A one-dimensional complex A₂B₂C with contact forces

The real line holds two bosons A of mass 4 and charge −1, two bosons B of mass 2 and charge −1 and one particle C of mass 1 and charge 6. H = Σpᵢ²/2mᵢ + Σgᵢⱼδ(xᵢ − xⱼ) over ten pairs (ħ = 1), with the charges' products g(AA) = 1, g(AB) = 1, g(AC) = −6, g(BB) = 1 and g(BC) = −6. Is A₂B₂C stable, and where is the bottom E of its spectrum?

Decimal bounds are rounded outwards (lower ones down, upper ones up). Percentages come from the printed bounds.

A pair of reduced mass μ has the cusp exp(−κ|x|), with κ = −μg: κ(AA) = −1 × 2 = −2, κ(AB) = −1 × 4/3 = −4/3, κ(AC) = 6 × 4/5 = 24/5, κ(BB) = −1 × 1 = −1 and κ(BC) = 6 × 2/3 = 4. So AC is bound at −½ × 24/5 × 6 = −72/5 and BC is bound at −½ × 4 × 6 = −12.

Hall–Post: the internal kinetic energy is the sum of the pairs' relative ones with weights (mᵢ + mⱼ)/13, and each weight divides that pair's energy. Dropping the AA, AB and BB repulsion leaves E ≥ −2 × (72/5)/(5/13) − 2 × 12/(3/13) = −4472/25 = −178.8800.

Barta: E is at least the least Hψ/ψ of any positive ψ. The product ψ of the ten cusps cancels every δ, and decays in each gap at the rate a = Σκ of the pairs spanning it. With vᵢ = −∂ᵢ ln ψ/mᵢ, the 16 orderings up to reflection have
ordering | a | v | Hψ/ψ = −Σ½mv² | probability, rounded to sum to 1
AABBC | 2/15, 64/15, 149/15, 88/5 | −1/30, −31/30, −17/6, −23/6, 88/5 | −8987/50 | 0.0007
AABCB | 2/15, 64/15, 149/15, 1/3 | −1/30, −31/30, −17/6, 48/5, 1/6 | −8441/150 | 0.0398
AACBB | 2/15, 64/15, 8/3, 1/3 | −1/30, −31/30, 8/5, 7/6, 1/6 | −721/150 | 0.1484
ABABC | 2/15, 47/15, 149/15, 88/5 | −1/30, −3/2, −17/10, −23/6, 88/5 | −26641/150 | 0.0010
ABACB | 2/15, 47/15, 149/15, 1/3 | −1/30, −3/2, −17/10, 48/5, 1/6 | −2707/50 | 0.0543
ABBAC | 2/15, 47/15, 122/15, 88/5 | −1/30, −3/2, −5/2, −71/30, 88/5 | −78563/450 | 0.0013
ABBCA | 2/15, 47/15, 122/15, 2/15 | −1/30, −3/2, −5/2, 8, 1/30 | −18227/450 | 0.1657
ABCAB | 2/15, 47/15, 47/15, 1/3 | −1/30, −3/2, 0, 7/10, 1/6 | −163/50 | 0.1720
ABCBA | 2/15, 47/15, 47/15, 2/15 | −1/30, −3/2, 0, 3/2, 1/30 | −2027/450 | 0.2150
ACABB | 2/15, 122/15, 8/3, 1/3 | −1/30, −8, 41/30, 7/6, 1/6 | −5569/150 | 0.0779
ACBAB | 2/15, 122/15, 47/15, 1/3 | −1/30, −8, 5/2, 7/10, 1/6 | −1963/50 | 0.0663
BAABC | 1/3, 47/15, 149/15, 88/5 | −1/6, −7/10, −17/10, −23/6, 88/5 | −79363/450 | 0.0004
BAACB | 1/3, 47/15, 149/15, 1/3 | −1/6, −7/10, −17/10, 48/5, 1/6 | −23803/450 | 0.0217
BABAC | 1/3, 47/15, 122/15, 88/5 | −1/6, −7/10, −5/2, −71/30, 88/5 | −8667/50 | 0.0005
BACAB | 1/3, 47/15, 47/15, 1/3 | −1/6, −7/10, 0, 7/10, 1/6 | −907/450 | 0.0344
BBAAC | 1/3, 8/3, 122/15, 88/5 | −1/6, −7/6, −41/30, −71/30, 88/5 | −25681/150 | 0.0006
The least value, in AABBC, proves E ≥ −8987/50 = −179.7400. The probabilities go as 1/Πa, halved for ABCBA and BACAB with no separate mirror image, and averaging with their unrounded values gives E ≤ −21.6403.

The v need not be a gradient. Squaring ∂ᵢ + mᵢvᵢ proves E ≥ −max Σ½mv² whenever the separation speeds of two neighbours, before and after their exchange, add up to at least −2g: −2 for AA, −2 for AB, 12 for AC, −2 for BB and 12 for BC. The optimum rounds to this, with v reversed and negated in mirror images.
ordering | v | Σ½mv²
AABBC | 0, −0.2, −1.83, −2.83, 10.1 | 62.4428
AABCB | −0.5, −1.5, −3.91, 5.91, 4.98 | 62.55255
AACBB | −1.9, −2.9, 2.49, 4.67, 3.67 | 62.41785
ABABC | 0, −0.4, −0.77, −3.12, 10.14 | 62.49
ABACB | −0.81, −2.5, −2.09, 6.36, 5.1 | 62.5332
ABBAC | 0, −0.74, −1.74, −1.39, 10.49 | 62.45945
ABBCA | −1.23, −2.96, −3.96, 3.65, 3.77 | 62.55605
ABCAB | −2.48, −4.42, −0.34, 3.21, 3.15 | 62.4257
ABCBA | −2.45, −4.39, 0, 4.39, 2.45 | 62.5542
ACABB | −3.85, −4.1, 2.51, 2.87, 1.87 | 62.384
ACBAB | −3.79, −3.72, 4.2, 1.84, 1.57 | 62.5235
BAABC | 0, 0, −0.88, −3.25, 10.04 | 62.5121
BAACB | −1.02, −1.33, −2.33, 6.42, 5.13 | 62.3611
BABAC | 0, −0.21, −1.85, −1.48, 10.45 | 62.49275
BACAB | −3.19, −3.25, 0, 3.25, 3.19 | 62.6022
BBAAC | 0, −0.37, −0.73, −1.73, 10.52 | 62.5237
In BAABC, for instance, BA has 0 − 0.4 = −0.4 with ABABC, AA has 2 × (−0.88) = −1.76, AB has −2.37 + 0.37 = −2 with BABAC and BC has 13.29 − 1.29 = 12 with BAACB. Hence E ≥ −62.6022.

For an upper bound, let the rate in a gap depend freely on the two groups that it separates: a = 6.7 for A–AB₂C, 4.7 for B–A₂BC, 12.7 for C–A₂B₂, 10.9 for A₂–B₂C, 10.2 for AB–ABC, 12.5 for AC–AB₂, 9 for B₂–A₂C and 12.4 for BC–A₂B.
ordering | probability, rounded to sum to 1 | v | Σ½mv² | contacts Σga
AABBC | 0.0273 | −1.675, −1.05, −0.75, −0.15, 12.7 | 89.05 | 6.7 + 10.9 + 12.4 − 76.2 = −46.2
AABCB | 0.0737 | −1.675, −1.05, −0.75, 7.7, 2.35 | 43.55 | 6.7 + 10.9 − 74.4 − 28.2 = −85
AACBB | 0.1015 | −1.675, −1.05, 1.9, 2.15, 2.35 | 19.77 | 6.7 − 65.4 − 54 + 4.7 = −108
ABABC | 0.0291 | −1.675, −1.75, −0.55, −0.15, 12.7 | 89.95 | 6.7 + 10.2 + 12.4 − 76.2 = −46.9
ABACB | 0.0788 | −1.675, −1.75, −0.55, 7.7, 2.35 | 44.45 | 6.7 + 10.2 − 74.4 − 28.2 = −85.7
ABBAC | 0.0289 | −1.675, −1.75, −1.15, −0.05, 12.7 | 90.65 | 6.7 + 10.2 + 12.5 − 76.2 = −46.8
ABBCA | 0.0548 | −1.675, −1.75, −1.15, 5.8, 1.675 | 32.43 | 6.7 + 10.2 − 75 − 40.2 = −98.3
ABCAB | 0.0957 | −1.675, −1.75, 0, 1.375, 2.35 | 17.98 | 6.7 − 61.2 − 61.2 + 4.7 = −111
ABCBA | 0.0336 | −1.675, −1.75, 0, 1.75, 1.675 | 17.35 | 6.7 − 61.2 − 61.2 + 6.7 = −109
ACABB | 0.0885 | −1.675, −5.8, 0.875, 2.15, 2.35 | 34.11 | −40.2 − 75 + 9 + 4.7 = −101.5
ACBAB | 0.0781 | −1.675, −5.8, 1.15, 1.375, 2.35 | 33.06 | −40.2 − 75 + 10.2 + 4.7 = −100.3
BAABC | 0.0416 | −2.35, −1.375, −0.55, −0.15, 12.7 | 90.58 | 4.7 + 10.2 + 12.4 − 76.2 = −48.9
BAACB | 0.1123 | −2.35, −1.375, −0.55, 7.7, 2.35 | 45.08 | 4.7 + 10.2 − 74.4 − 28.2 = −87.7
BABAC | 0.0412 | −2.35, −1.375, −1.15, −0.05, 12.7 | 91.28 | 4.7 + 10.2 + 12.5 − 76.2 = −48.8
BACAB | 0.0682 | −2.35, −1.375, 0, 1.375, 2.35 | 18.61 | 4.7 − 61.2 − 61.2 + 4.7 = −113
BBAAC | 0.0467 | −2.35, −2.15, −0.875, −0.05, 12.7 | 92.33 | 4.7 + 9 + 12.5 − 76.2 = −50
The unrounded entries give E ≤ −44.1495, and sums of 3, 8 and 24 such functions, with identical particles told apart and then symmetrized, give −46.1147, −47.2723 and −47.8694 (2.9 s).

Against E ≤ −47.8694, relative gaps are 274% for Hall–Post, 275% for Barta and 31% for the unrounded v, whose bound is −62.4806 (30 ms). Dropping the AA repulsion lowers that to −64.675. Dropping the AB repulsion lowers that to −70.766. Dropping the BB repulsion lowers that to −64.163.

The same bound on the fragments gives thresholds of at least −48.7959 for B + A₂BC, at least −43.5924 for A + AB₂C, at least −33.8140 for B₂ + A₂C, at least −29.2765 for AB + ABC, at least −25.6036 for A₂ + B₂C, −72/5 for AC + AB₂, −12 for BC + A₂B and 0 for C + A₂B₂. The upper bound is not below the value for B + A₂BC, so stability is left open.